Bounds on the inversion barrier of PH₂F

PH₂F has the mirror plane yz, with z pointing from P to F and the PH₂ bisector tilted by ω from −z towards +y. The geometries, and the symmetries whose lowest states are wanted, are (each labelled in its own group):
ω | P–H | P–F | ∠HPH | state | configuration
0° | 1.38 Å | 1.62 Å | 130° | ¹A₁ in C₂v | 5a₁² 6a₁² 2b₁² 2b₂² 7a₁² 3b₁² 3b₂²
20° | 1.39 Å | 1.62 Å | 121° | ¹A′ in Cs | 6a′² 7a′² 8a′² 2a″² 9a′² 3a″² 10a′²
78° | 1.44 Å | 1.63 Å | 91° | ¹A′ in Cs | 6a′² 7a′² 8a′² 2a″² 9a′² 3a″² 10a′²

At each geometry Ĥ is the Coulomb Hamiltonian of 14 electrons (12 more are frozen) in 10 orbitals: the highest occupied orbitals of restricted Hartree–Fock in cc-pVTZ, and the virtual combinations that complete the STO-3G space by largest overlap. Its rounded integrals define a finite-basis problem, not the continuum one. Bound the energy differences, in mEh, from k Lanczos steps on each Hartree–Fock (HF) determinant. Bounds are rounded outwards. Widths are taken from the printed bounds; other table entries, intermediate steps and diagnostics use unrounded values.

As exceptions, Ritz differences, bounds on differences and percentages based on them come from bounds that are already rounded. The percentage after “at least” is rounded down.

Count each spectrum from its own HF energy (−441.402 Eh at 78°), so that the first Lanczos element is a₁ = 0. Later diagonal elements are a_k, and off-diagonal ones b_k. β is the second level rounded down, proved by an untimed Cholesky factorization of the whole matrix with its lowest state lifted. Percentages are the largest uncertified weights of excitations.
ω | HF energy | states | second level | β | largest part of b₁² | b₁ | a₂ | b₂
0° | 91.13924 | 1338 | 75% 3b₂² → 8a₁² | 442 | 7.4% 6a₁ 7a₁ → 8a₁ 9a₁ | 270.30 | 1727.47 | 728.09
20° | 80.22308 | 2528 | 92% 10a′ → 11a′ | 194 | 6.4% 3a″² → 4a″² | 273.41 | 1710.04 | 740.52
78° | 0 | 2528 | 90% 10a′ → 11a′ | 342 | 7.6% 3a″² → 4a″² | 271.47 | 1679.43 | 741.69

The lowest Ritz value U is an upper bound, and Temple's U − σ²/(β − U) a lower one. Lehmann's, the best from the same moments, is the lowest level after adding the diagonal element that makes β an eigenvalue. Take k = 2. At 78°, U = 1679.43/2 − √(1679.43²/4 + 271.47²) ≈ −42.79, with the residual σ = 741.69×42.79/√(271.47² + 42.79²) = 115.48, so Temple gives −42.79 − 115.48²/384.79 ≈ −77.5. Lehmann's extra element is 342 + 741.69²/(1679.43 − 342 + 271.47²/342) = 696.2, which gives −71.3. At 0°, U = 1727.47/2 − √(1727.47²/4 + 270.30²) ≈ −41.31, with the residual σ = 728.09×41.31/√(270.30² + 41.31²) = 110.00, so Temple gives −41.31 − 110.00²/483.31 ≈ −66.4. Lehmann's extra element is 442 + 728.09²/(1727.47 − 442 + 270.30²/442) = 807.4, which gives −62.0.

To enclose the difference between 0° and 78° (uncertified, 92.89), start from that of the HF energies, add a bound on the first one's correlation energy, and subtract the opposite bound on the second's. The correlation energies shown use Lehmann's bound:
k | ms | correlation, 78° | correlation, 0° | Ritz difference (no bound) | Temple | Lehmann | width/difference
1 | 5 | [−215.5, 0] | [−165.4, 0] | 91.1 | [−74.3, 306.7] | [−74.3, 306.7] | 4.1
2 | 10 | [−71.3, −42.7] | [−62.0, −41.3] | 92.5 | [67.4, 127.4] | [71.8, 121.2] | 0.53
3 | 14 | [−53.4, −47.9] | [−50.1, −46.0] | 93.04 | [87.5, 100.2] | [88.9, 98.6] | 0.10
4 | 18 | [−50.4, −48.7] | [−48.2, −46.8] | 93.04 | [90.8, 95.8] | [91.6, 94.8] | 0.034
6 | 25 | [−49.36, −49.07] | [−47.51, −47.30] | 92.91 | [92.45, 93.46] | [92.69, 93.20] | 0.0055
8 | 32 | [−49.190, −49.131] | [−47.428, −47.379] | 92.89 | [92.739, 93.030] | [92.842, 92.951] | 0.0012

Against the uncertified −49.15 and −47.40, the printed upper bounds at k = 4 are off by 0.45 and 0.6, which cancel to 0.15 in their difference. In the enclosure they add, along with Lehmann's 1.25 and 0.8, to 3.1 before its own rounding. The first row to prove that 0° lies above 78° is k = 2. Correlation within this space raises the difference by at least 1.8%.

ω | largest weights (uncertified) | correlation, k = 8 | above 78° | kJ/mol | CCSD(T), kJ/mol
0° | 97% RHF | [−47.428, −47.379] | [92.842, 92.951] | [243.75, 244.05] | 216.3
20° | 96% RHF | [−49.32, −49.14] | [80.034, 80.274] | [210.12, 210.76] | 193.3
78° | 96% RHF | [−49.190, −49.131] | 0 | 0 | 0

No other symmetry of the same spin in this space falls below these bounds. So in this model any path from 78° through the 0° geometry climbs at least 243.75 kJ/mol; other paths are not bounded. The last column, uncertified, correlates the valence electrons in all of cc-pVTZ. It puts 0° 11% below the middle of its interval, an effect of the small space that the bounds do not cover.